The best order of 4 unequal ions in a linear harmonic trap

4 classical particles move on the x axis: 2 of kind A (charge q = 1, trap energy 0.5x² − 0.5x), 1 of kind B (charge q = 1, trap energy 0.5x² − 0.2x) and 1 of kind C (charge q = 2, trap energy x² − 0.2x). A pair at distance r adds qq′/r. Find the order in the ground state, and enclose its energy E₀.

Bounds, including the cost of other orders, are rounded outwards (lower ones down, upper ones up), and the closest rival's energy down and its slack up. Percentages come from the printed bounds.

In a fixed order each pair energy is convex in x′ − x, so it lies above its tangent at trial positions, a constant force qq′/r². The particles then decouple. With G the net force on one from the others and the linear term, minimizing kx²/2 − Gx, where k = q, gives E ≥ E_trial − Σ (kx − G)²/(2k) for that whole order. Take CBAA at −0.977, 0.188, 1.099, 2.067. For each later particle, a row gives the distance, the pair energy and the force on that particle.
C₁ | 1.165, 1.7167382, 1.4736 | 2.076, 0.96339114, 0.4641 | 3.044, 0.65703022, 0.2158
B₂ | 0.911, 1.09769484, 1.2049 | 1.879, 0.53219798, 0.2832
A₃ | 0.968, 1.03305785, 1.0672
particle | G | kx | slack
C₁ | −1.9535 | −1.954 | 6.25×10⁻⁸
B₂ | 0.1855 | 0.188 | 3.13×10⁻⁶
A₃ | 1.1018 | 1.099 | 3.92×10⁻⁶
A₄ | 2.0662 | 2.067 | 3.20×10⁻⁷
The rows' pair energies sum to 3.33715956 + 1.62989282 + 1.03305785, and the trap adds 2.28714600. The minimum for CBAA is therefore in [8.2872487, 8.2872563].

trial for CBAA | lower | upper | gap/E₀
equal spacing 1 from −0.9, matched to the equilibrium | 7.84 | 8.36 | 6.3%
equilibrium rounded to 0.1 | 8.268 | 8.292 | 0.29%
equilibrium rounded to 0.01 | 8.28694 | 8.28733 | 0.0047%
equilibrium rounded to 0.001 | 8.2872487 | 8.2872563 | 9.2×10⁻⁵%

The closest rival, BCAA, taken at −1.379, −0.149, 1.045, 2.032, has the unbalanced forces 0.0009, −0.0034, 0.0016, 0.0009, so it can't go below its energy less its slack, 8.287596 − 0.000005 = 8.287591. Certifying all 12 orders at their equilibria, in interval arithmetic, took under 0.01 s.
rank | order | spacings | E, at least
1 | CBAA | 1.16, 0.91, 0.97 | 8.2872554
2 | BCAA | 1.23, 1.19, 0.99 | 8.287595
3 | CABA | 1.18, 0.84, 0.99 | 8.550
4 | CAAB | 1.19, 0.86, 0.90 | 8.832
5 | BACA | 0.98, 1.06, 1.30 | 8.900
6 | ACBA | 1.15, 1.13, 1.01 | 8.992
7 | ABCA | 0.90, 1.08, 1.31 | 9.182
8 | ACAB | 1.15, 1.15, 0.92 | 9.282
9 | BAAC | 0.97, 0.83, 1.04 | 9.72
10 | AACB | 0.92, 1.03, 1.22 | 9.87
11 | ABAC | 0.89, 0.85, 1.04 | 9.99
12 | AABC | 0.90, 0.79, 1.06 | 10.24
The first equilibrium's energy is at most 8.2872555. So 8.2872554 ≤ E₀ ≤ 8.2872555, and the ground state is CBAA. Any other order costs at least 0.00033 more, about 0.0040% of E₀.